Is there a gap in a qubit chain with the moves 0011 ↔ 1001 and 0111 ↔ 1011 ↔ 1110?

Each site of an infinite chain has the states |0⟩, |1⟩, and H = Σhᵢ, where hᵢ acts on 4 consecutive sites as P₁ + P₂, with orthogonal projectors on
P₁: 3|0011⟩ − 2|1001⟩
P₂: |0111⟩ − |1011⟩ + 2|1110⟩
Bound Δ, the infimum of the positive spectrum over all finite defects and domain walls between zero-energy states.

Lower bounds on the levels εₘ are rounded down.

The moves conserve the count N(1). Up to period 3, the repeating patterns on which no term acts are 0, 1 and 01.

On 5 sites, h₁+h₂ splits the strings on which it acts into connected classes:
00011 01001 (and 1 more with this spectrum): [[9,−6], [−6,4]]/13, eigenvalues 0, 1
00111 01011 01110 10011 10110 11001 11100: [[67,−13,26,−36,0,0,0], [−13,13,−26,0,0,0,0], [26,−26,65,0,−13,0,26], [−36,0,0,78,0,−36,0], [0,0,−13,0,13,0,−26], [0,0,0,−36,0,24,0], [0,0,26,0,−26,0,52]]/78, characteristic polynomial x³(3042x⁴ − 12168x³ + 16915x² − 9494x + 1777), eigenvalues 0 (×3), 0.386, 0.749, 1.25, 1.61
01111 10111 11011 11101 11110: [[1,−1,0,2,0], [−1,2,−1,−2,2], [0,−1,1,0,−2], [2,−2,0,4,0], [0,2,−2,0,4]]/6, eigenvalues 0 (×3), 5/6, 7/6

On 7 sites, h₁+h₂+h₃+h₄ has these classes:
0000011 0001001 (and 8 more with this spectrum): [[9,−6], [−6,4]]/13, eigenvalues 0, 1
the 17 strings connected to 0000111: eigenvalues 0 (×5), 0.0980, 0.116, 0.338, 0.510, …
the 30 strings connected to 0001111: eigenvalues 0 (×7), 0.0144, 0.0492, 0.128, 0.192, …
the 21 strings connected to 0011111: eigenvalues 0 (×5), 0.0902, 0.136, 0.268, 0.411, …
0111111 1011111 1101111 1110111 1111011 1111101 1111110: [[1,−1,0,2,0,0,0], [−1,2,−1,−2,2,0,0], [0,−1,2,−1,−2,2,0], [2,−2,−1,6,−1,−2,2], [0,2,−2,−1,5,0,−2], [0,0,2,−2,0,4,0], [0,0,0,2,−2,0,4]]/6, characteristic polynomial x³(12x² − 22x + 9)(36x² − 78x + 31), eigenvalues 0 (×3), (13 − 3√5)/12, (11 − √13)/12, (11 + √13)/12, (13 + 3√5)/12

Lower bounds. Let εₘ be the least nonzero level of m consecutive terms with open ends. Terms more than 3 apart commute, so their products are ≥ 0, and ‖h‖ ≤ 1. Squaring the block and adding its translates, as Knabe did, then gives Δ ≥ (mεₘ − 3²)/(m − 3), which no length below makes positive. A semidefinite program also looks for a γ for which H² − γH splits into positive m-term pieces and positive distant products, so Δ ≥ γ.
m | largest matrix | εₘ ≥ | in the class of | unknowns in the program | γ | seconds
4 | 30 | 0.0143 | 0001111 | 84 | fails (≈ −0.92) | 0.07
5 | 55 | 0.00298 | 00011111 | – | not run | 0.02
6 | 119 | 0.000283 | 000011111 | – | not run | 0.05
7 | 229 | 0.000145 | 0000111111 | – | not run | 0.2

Upper bounds. H maps a finite defect in such patterns only to other shapes and positions of it, and any positive level among these is at least Δ (z is the Bloch phase per step, tried at ±1). A search of hundreds of defects for low levels gave these examples:
- …000 11 000… and …000 1001 000… form a closed class, which stays in place. On it 13H = [[9,−6], [−6,4]]. Here there is 1 zero mode, and the next level is 1.
- …111 0 111… only hops, in steps of 1. On it 6H = 6 − z − z⁻¹ − 2z² − 2z⁻² + 2z³ + 2z⁻³. Its rank is 0 at z = −1 but 1 at z = 1. So a band rises continuously from zero, as about 4.2 times the squared change in wave number.

Hence Δ = 0, and no block of any length could give a positive bound.